The best shape of cluster for the Hubbard model on the lonsdaleite lattice at n = 1

Spin-½ electrons move on an infinite three-dimensional lattice with sites A, B, C and D in each cell. Each cell's bonds, with the far end's cell offset in brackets, are of two types:
  α: A–B, C–D
  β: B–C, C–B(1,0,0), C–B(0,1,0), D–A(0,0,1), D–A(1,0,1), D–A(0,1,1)
Each site has four bonds.

  H = −Σ_bonds t T_ij + Σ_sites (U/2) q_i²,

with T_ij = Σ_σ (c†_iσ c_jσ + h.c.) and q_i = n_i − 1. Here t = 1 and U = 8. There is n = 1 electron per site, and e is the ground-state energy per site.

Which of these clusters of five sites gives the highest lower bound on e? Sites are named by position, so B100 is site B of cell (1,0,0).
  (a) A000 B000 C000 D000 A001
  (b) A000 B000 C000 D000 B010
  (c) A010 B010 C010 C100 B110
  (d) B000 C000 D000 A001 B010
  (e) B010 C010 D010 C100 B110
  (f) C000 D000 B010 C010 A011
  (g) A000 B000 C000 A010 B010
  (h) A000 B000 C000 B010 B100
  (i) B000 C000 D000 B010 B100

Bounds are rounded outwards (lower ones down, upper ones up), and a tiny safety margin can shift even round values. Gaps come from the printed numbers.

Averaging a ground state over the lattice's symmetries keeps its energy and gives equivalent terms equal means. All sites are equivalent. So if a cluster operator h has the same total coefficient, for each type of term, as one cell of H, then 4e = ⟨h⟩, which is at least the lowest level λ of h over all sectors of particle number and Sᶻ. Particle–hole symmetry makes a chemical potential unnecessary. A cluster's means refer to the lowest state of h, or to a mixture if there are several. A cell has two α bonds and six β bonds, so with the sites numbered as listed, equal weights are:
cluster | bonds | shape | weight of a bond (α, β) | of a site
(a) | α 12 34, β 23 45 | path | 1, 3 | 4/5
(b) | α 12 34, β 23 35 | tree | 1, 3 | 4/5
(c) | α 12, β 23 35 45 | path | 2, 2 | 4/5
(d) | α 23, β 12 25 34 | tree | 2, 2 | 4/5
(e) | α 23, β 12 25 45 | tree | 2, 2 | 4/5
(f) | α 12, β 13 25 34 | path | 2, 2 | 4/5
(g) | α 12 45, β 23 35 | path | 1, 3 | 4/5
(h) | α 12, β 23 34 35 | tree | 2, 2 | 4/5
(i) | α 23, β 12 24 25 | star | 2, 2 | 4/5

Upper bounds come from trial states. Uncorrelated sites, filled at random so as to minimize just the on-site terms, have energy 0. A Hartree–Fock state (local spins up to 0.44, hardly any net spin) gives e ≤ −0.4773. Separate rods holding 3/4 of the bonds, in matrix-product states of bond dimension 50, give e ≤ −0.4072. A gap is the distance from a lower bound to −0.4773, relative to the energy 0.4773 gained over the uncorrelated sites.

N lists the particle numbers in one optimal mixture, with uncertified probabilities.
cluster | equal weights | optimized weights | gap | N | seconds
(a) | −1.8686 | −1.6684 | 250% | 4 (0.11), 5 (0.78), 6 (0.11) | 0.1
(b) | −1.4719 | −1.0498 | 120% | 4 (0.036), 5 (0.928), 6 (0.036) | 0.1
(c) | −1.3978 | −1.2561 | 163% | 4 (0.026), 5 (0.948), 6 (0.026) | <0.1
(d) | −1.3519 | −1.0565 | 121% | 4 (0.047), 5 (0.906), 6 (0.047) | 0.1
(e) | −1.3519 | −1.0309 | 116% | 4 (0.016), 5 (0.968), 6 (0.016) | 0.1
(f) | −1.3978 | −1.2555 | 163% | 4 (0.01), 5 (0.98), 6 (0.01) | 0.1
(g) | −1.4995 | −1.2459 | 161% | 5 | <0.1
(h) | −1.3519 | −1.1418 | 139% | 5 | <0.1
(i) | −1.1402 | −0.8199 | 72% | 5 | <0.1

Cluster (i) is best either way. Reweighting helps (b) most, by 0.4221.

The weights of (a) round to
  h = −0.9 T_12 − 1.1 T_34 − 5.26 T_23 − 0.74 T_45 + 6.83 q_2² + 7.18 q_3² + 1.73 q_4² + 0.26 q_5².
With 0, 1, 2, … electrons the lowest levels are about 16.00, 3.64, −3.94, −5.93, −6.671, −6.674, −6.671, −5.93, −3.94, 3.64, 16.00. The proved minimum gives e ≥ −6.6742/4 ≥ −1.6686. A separate certificate, not shown, has less rounded coefficients, and its own minimum over all particle numbers gives −1.6684.

The weights of (e) round to
  h = −2 T_23 − 2.61 T_12 − 3.02 T_25 − 0.37 T_45 + 0.76 q_1² + 12.22 q_2² + 0.28 q_3² − 0.14 q_4² + 2.88 q_5².
The levels are about 16.00, 2.13, −2.76, −3.81, −4.121, −4.123, −4.121, −3.81, −2.76, 2.13, 16.00. The proved minimum gives e ≥ −4.1234/4 ≥ −1.0309.

For (i), h is the sum over rows of the coefficient times the average of the operators.
operators | equal share | mean at equal shares (uncertified) | optimized coefficient, rounded
q_i², total 16:
  q_1², q_4², q_5² | 3/5 | 0.11 | 1.08
  q_2² | 1/5 | 0.32 | 14.56
  q_3² | 1/5 | 0.11 | 0.36
The terms that leave no choice add −2 T_23 − 6(T_12 + T_24 + T_25)/3.
The levels are about 16.00, 0.39, −2.44, −2.73, −3.02, −3.279, −3.02, −2.73, −2.44, 0.39, 16.00. The proved minimum gives e ≥ −3.2793/4 ≥ −0.8199. Equal weights let ⟨q_2²⟩ exceed ⟨q_3²⟩ by 0.21, and the optimum brings both to about 0.16.

The gap 0.3426 of (i) splits among the terms of H by the difference of their uncertified means:
term | coefficient per site | mean in the bound | in the best trial state | part of the gap
T_ij on α bonds | −0.5 | 0.7315 | 0.4598 | 0.136
T_ij on β bonds | −1.5 | 0.7315 | 0.4587 | 0.409
q_i² | 4 | 0.1608 | 0.1102 | −0.202

Two shapes can share H, each adding its own λ. Pairing (i) with (a), (b), (c), (d), (e), (f), (g) or (h) gains nothing at this precision.

Result: −0.8199 ≤ e ≤ −0.4773, a gap of 72%. The lower bound comes from cluster (i), as worked above.

With U set to zero, the optimized bounds become (a) −3.0972, (b) −2.3453, (c) −2.6812, (d) −2.3453, (e) −2.3453, (f) −2.6795, (g) −2.6795, (h) −2.5486 and (i) −2.0001, so the lead is unchanged.